Three charges in a plane: a lower bound from the local energy, built term by term

Particles 1 and 2 move in the xy plane with masses 1 and 10 and charges −1 and −1, around a fixed particle 3 of charge 1.5. The distances of 1 and 2 from 3 are a and b, and from each other u. Throughout, ∇² stands for Σ∇ᵢ²/mᵢ and ∇f·∇g for Σ∇ᵢf·∇ᵢg/mᵢ, summed over the moving particles. E is the ground-state energy. In units with ħ = 1, in which the Coulomb energy of unit charges at unit distance is 1,
  H = −∇²/2 + V, with V = −3/(2a) − 3/(2b) + 1/u.
A large variational calculation gives E ≈ −45.521 (computed), and the continuum starts at −45. The task is to prove a lower bound without a basis set.

The configurations are |a − b| ≤ u ≤ a + b. The cosines of the triangle's angles at 1, 2 and 3 are c₁ = (a² + u² − b²)/(2au), c₂ = (b² + u² − a²)/(2bu) and c = (a² + b² − u²)/(2ab). The lowest state is unique and has no nodes, so it is a function of a, b and u. With Δ = ∇²,
  |∇a|² = 1, |∇b|² = 1/10, |∇u|² = 11/10, ∇a·∇b = 0, ∇a·∇u = c₁, ∇b·∇u = c₂/10, Δa = 1/a, Δb = 1/(10b), Δu = 11/(10u).

The local energy of φ = exp(−S) is
  W = Hφ/φ = V + ΔS/2 − |∇S|²/2.
For any state ψ of this form, integration by parts gives ⟨ψ|H − W|ψ⟩ = ∫|∇ψ − ψ∇φ/φ|²/2 ≥ 0, so E ≥ inf W (Barta's inequality). Here S must be finite inside the region. It may have cusps, but no kink across a surface, which would add a delta function to W. W is concave in the coefficients of S, so optimizing them is a convex problem with one constraint for each configuration, and only a few constraints are active. Adding a multiple of f to S changes W at the rate Δf/2 − ∇S·∇f. It can raise the best bound by at most its coefficient times the sum of these rates, weighted by the active constraints' Lagrange multipliers. Limits are for ε → 0⁺. Where W diverges, the constraint is that its leading coefficient is not negative, and the rates are those of that coefficient. The rates use the printed coefficients. Multipliers and optimized values are only computed. The multipliers add up to 1, apart from those where W diverges, and negligible ones are left out. “Proved” means that W ≥ the bound, with its denominators cleared, was verified rigorously for all configurations by Bernstein subdivision. Proved bounds are rounded down, and the gaps and their percentages come from the bounds and E as printed.

Start with S = αa + βb + γu, for which
  W = (α − 3)/(2a) + (β − 30)/(20b) + (11γ + 20)/(20u) − α²/2 − β²/20 − 11γ²/20 − αγc₁ − βγc₂/10.
With γ = 0, β = 30 and α = 3, E ≥ −49.5 is proved, which leaves a gap of 4.0 to the computed E.
At the optimum, the active constraints are:
  (1) a = 1/ε + 0.1, b = 0.1, u = 1/ε (particle 1 far away, in line on the same side of 3): W → −α²/2 − αγ − β²/20 + βγ/10 − 11γ²/20 + β/2 − 15, multiplier 1
  (2) a = 0.1 + ε, b = ε, u = 0.1 (particle 2 at 3, in line on the same side of 3): εW → β/20 − 3/2, multiplier 50
  (3) a = ε, b = 0.1 + ε, u = 0.1 (particle 1 at 3, in line on the same side of 3): εW → α/2 − 3/2, multiplier 6
Constraint (1) lies on a = 1/ε + ℓ, b = ℓ, u = 1/ε for some ℓ, where
  W → (β − 30)/(20ℓ) − (α + γ)²/2 − (β − γ)²/20.

Each new term comes from a scan of simple ones, with constants sized from the variational wave function. Every candidate in turn is added, with all the coefficients roughly optimized, and one is picked by how much of the gap it closes, with a penalty for a long Δf. The other candidates shown are sampled afterwards, favouring those that gain, but leaving out any that beat it or nearly tie. Pairs of the candidates shown are tried too, though some may be skipped. A pair is kept only if it looks clearly better than those tried that include the term picked and have no tiny coefficient. The search also tries dropping a term that it added earlier, or changing any constant in it. These tries are reported only when they are adopted.

Round 1. About 170 candidates are tried for a term δf, including these:
  f = ab/(a + b), Δf = (a − b)(a³ − 10b³)/(10ab(a + b)³).
  f = ab/(a + b + u), Δf = (a⁴ − 2a³b + a³u − 20ab³ + 10b⁴ + 10b³u)/(10abu(a + b + u)²).
  f = (b − u)²/(3 + a)², Δf = (b − u)/(5b(3 + a)²) − 11(b − u)/(5u(3 + a)²) + 2(6 − c₂)/(5(3 + a)²) − 2(b − u)²/(a(3 + a)³) + 8c₁(b − u)/(3 + a)³ + 6(b − u)²/(3 + a)⁴.
  f = u²/(5 + a + b + u), Δf = 22/(5(5 + a + b + u)) − u²/(a(5 + a + b + u)²) − u²/(10b(5 + a + b + u)²) − u(55 + 40c₁ + 4c₂)/(10(5 + a + b + u)²) + 2u²(11 + 10c₁ + c₂)/(5(5 + a + b + u)³).
  f = (u − a)/(0.01 + b), Δf = −1/(a(0.01 + b)) + 11/(10u(0.01 + b)) − (u − a)/(10b(0.01 + b)²) − c₂/(5(0.01 + b)²) + (u − a)/(5(0.01 + b)³).
One more from the sample is left out, because its weighted sum of rates is unreliable.
With all the coefficients optimized again:
  f | rates at (1), (2), (3) | weighted sum | best δ | bound
  ab/(a + b) | −2.5, 0.05, 0.5 | 3 | 1.5 | −47.4
  ab/(a + b + u) | −1.3, 0.025, 0.25 | 1.5 | 3.4 | −47.1
  (b − u)²/(3 + a)² | 0, −0.0010, 0 | −0.05 | no gain (meaning under about 1% of what is left to gain)
  u²/(5 + a + b + u) | 1.4, −0.000018, −0.00018 | 1.4 | no gain
  (u − a)/(0.01 + b) | 7.4, 0, −4.5 | −20 | no gain
Keep ab/(a + b + u), so that S = αa + βb + γu + δab/(a + b + u).
With δ = 3.4, γ = 0, β = 28.3 and α = 2.07, E ≥ −47.16 is proved, which leaves a gap of 1.6.
At the optimum, the active constraints are:
  (1) a = 2/ε, b = 1/ε, u = 1/ε (both far away, in line on the same side of 3): W → −α²/2 − αγ − β²/20 + βγ/10 − βδ/20 − 11γ²/20 + γδ/20 − δ²/80, multiplier 0.67
  (2) a = 1/ε², b = 1/ε, u = 1/ε² + 1/ε (both far away, in line on opposite sides of 3): W → −α²/2 − αγ − β²/20 − βγ/10 − βδ/20 − 11γ²/20 − γδ/20 − δ²/80, multiplier 0.33
  (3) a = 0.1 + ε, b = ε, u = 0.1 (particle 2 at 3, in line on the same side of 3): εW → β/20 + δ/40 − 3/2, multiplier 56
  (4) a = 0.74ε, b = ε, u = 1.74ε (both at 3, in line on opposite sides of 3): the coefficient of 1/ε in W, multiplier 3.4

Round 2. About 170 candidates are tried for a term ηf, including these:
  f = u(a − b)/(3 + a + b).
  f = a²/(1 + a), Δf = 4/(1 + a) − 5a/(1 + a)² + 2a²/(1 + a)³.
  f = (u − a)/(0.5 + a + u), Δf = (11a − 10u + 66a² − 2au − 60u² + 8a³ − 8a²u + 80ab² − 80b²u)/(5au(1 + 2a + 2u)³).
  f = (a − b)²/(3 + u), Δf = 2(a − b)/(a(3 + u)) − (a − b)/(5b(3 + u)) + 11/(5(3 + u)) − 11(a − b)²/(10u(3 + u)²) + 2(a − b)(c₂ − 10c₁)/(5(3 + u)²) + 11(a − b)²/(5(3 + u)³).
One more from the sample is left out, because its weighted sum of rates is unreliable.
With all the coefficients optimized again:
  f | rates at (1), (2), (3), (4) | weighted sum | best η | bound
  u(a − b)/(3 + a + b) | 1.2, 0.93, −0.0017, 0 | 1.0 | no gain
  a²/(1 + a) | −2.1, −2.1, 0, 0 | −2.1 | −0.88 | −46.12
  (u − a)/(0.5 + a + u) | 0, 0, 0, −0.72 | −2.4 | −0.41 | −46.52
  (a − b)²/(3 + u) | 0.93, 6.9, −0.0032, 0 | 2.7 | no gain
Keep a²/(1 + a), so that S = αa + βb + γu + δab/(a + b + u) + ηa²/(1 + a).
With η = −0.9, δ = 3, γ = −0.05, β = 28.54 and α = 2.11, E ≥ −46.14 is proved, which leaves a gap of 0.62.
At the optimum, the active constraints are:
  (1) a = 0.73, b = 0.03, u = 0.7 (in line on the same side of 3): multiplier 0.55
  (2) a = 0.37, b = 0.01, u = 0.38 (in line on opposite sides of 3): multiplier 0.41
  (3) a = 0.03, b = 0.053, u = 0.083 (in line on opposite sides of 3): multiplier 0.04

Round 3. About 170 candidates are tried for a term ζf, including these:
  f = b²/(0.01 + b), Δf = 2/(5(0.01 + b)) − b/(2(0.01 + b)²) + b²/(5(0.01 + b)³).
  f = au/(0.5 + a + u)², Δf = 11a/(10u(0.5 + a + u)²) + u/(a(0.5 + a + u)²) + 2c₁/(0.5 + a + u)² − a(33 + 20c₁)/(5(0.5 + a + u)³) − 2u(3 + 2c₁)/(0.5 + a + u)³ + 3au(21 + 20c₁)/(5(0.5 + a + u)⁴).
  f = b²/(0.03 + b), Δf = 2/(5(0.03 + b)) − b/(2(0.03 + b)²) + b²/(5(0.03 + b)³).
  f = ln(2 + b² + u²), Δf = 2(24 + a² + 10b²)/(5(2 + b² + u²)²).
With all the coefficients optimized again:
  f | rates at (1), (2), (3) | weighted sum | best ζ | bound
  b²/(0.01 + b) | −1.1, 2.8, −1.8 | 0.47 | 0.043 | −46.11
  au/(0.5 + a + u)² | −0.0044, −0.55, 3.8 | −0.076 | −1.0 | −46.07
  b²/(0.03 + b) | −0.59, 2.3, −1.5 | 0.56 | 0.070 | −46.10
  ln(2 + b² + u²) | 1.6, −0.62, 0.59 | 0.65 | 0.28 | −46.02
Keep ln(2 + b² + u²), so that S = αa + βb + γu + δab/(a + b + u) + ηa²/(1 + a) + ζ ln(2 + b² + u²).
With ζ = 0.3, η = −1.2, δ = 3.3, γ = −0.18, β = 28.39 and α = 2.16, E ≥ −46.04 is proved, which leaves a gap of 0.52.

So far, S = 2.16a + 28.39b − 0.18u + 3.3ab/(a + b + u) − 1.2a²/(1 + a) + 0.3 ln(2 + b² + u²)
gives E ≥ −46.04. The gap is 13% of the first one, and 100% of the binding energy. Optimized, all the terms give −46.02, and leaving out one that was added earlier would give:
  without ab/(a + b + u): −49.5
  without a²/(1 + a): −47.14

The search went further. Those steps are left out, as each gained little or was not proved, but they did lead to a better bound. The best one proved is E ≥ −46, which leaves a gap of 0.48, and comes from
  S = 2.15a + 28.37b − 0.163u + 3.3ab/(a + b + u) − 1.2a²/(1 + a) + 0.3 ln(2 + b² + u²) + 0.002 ln(0.002 + b²).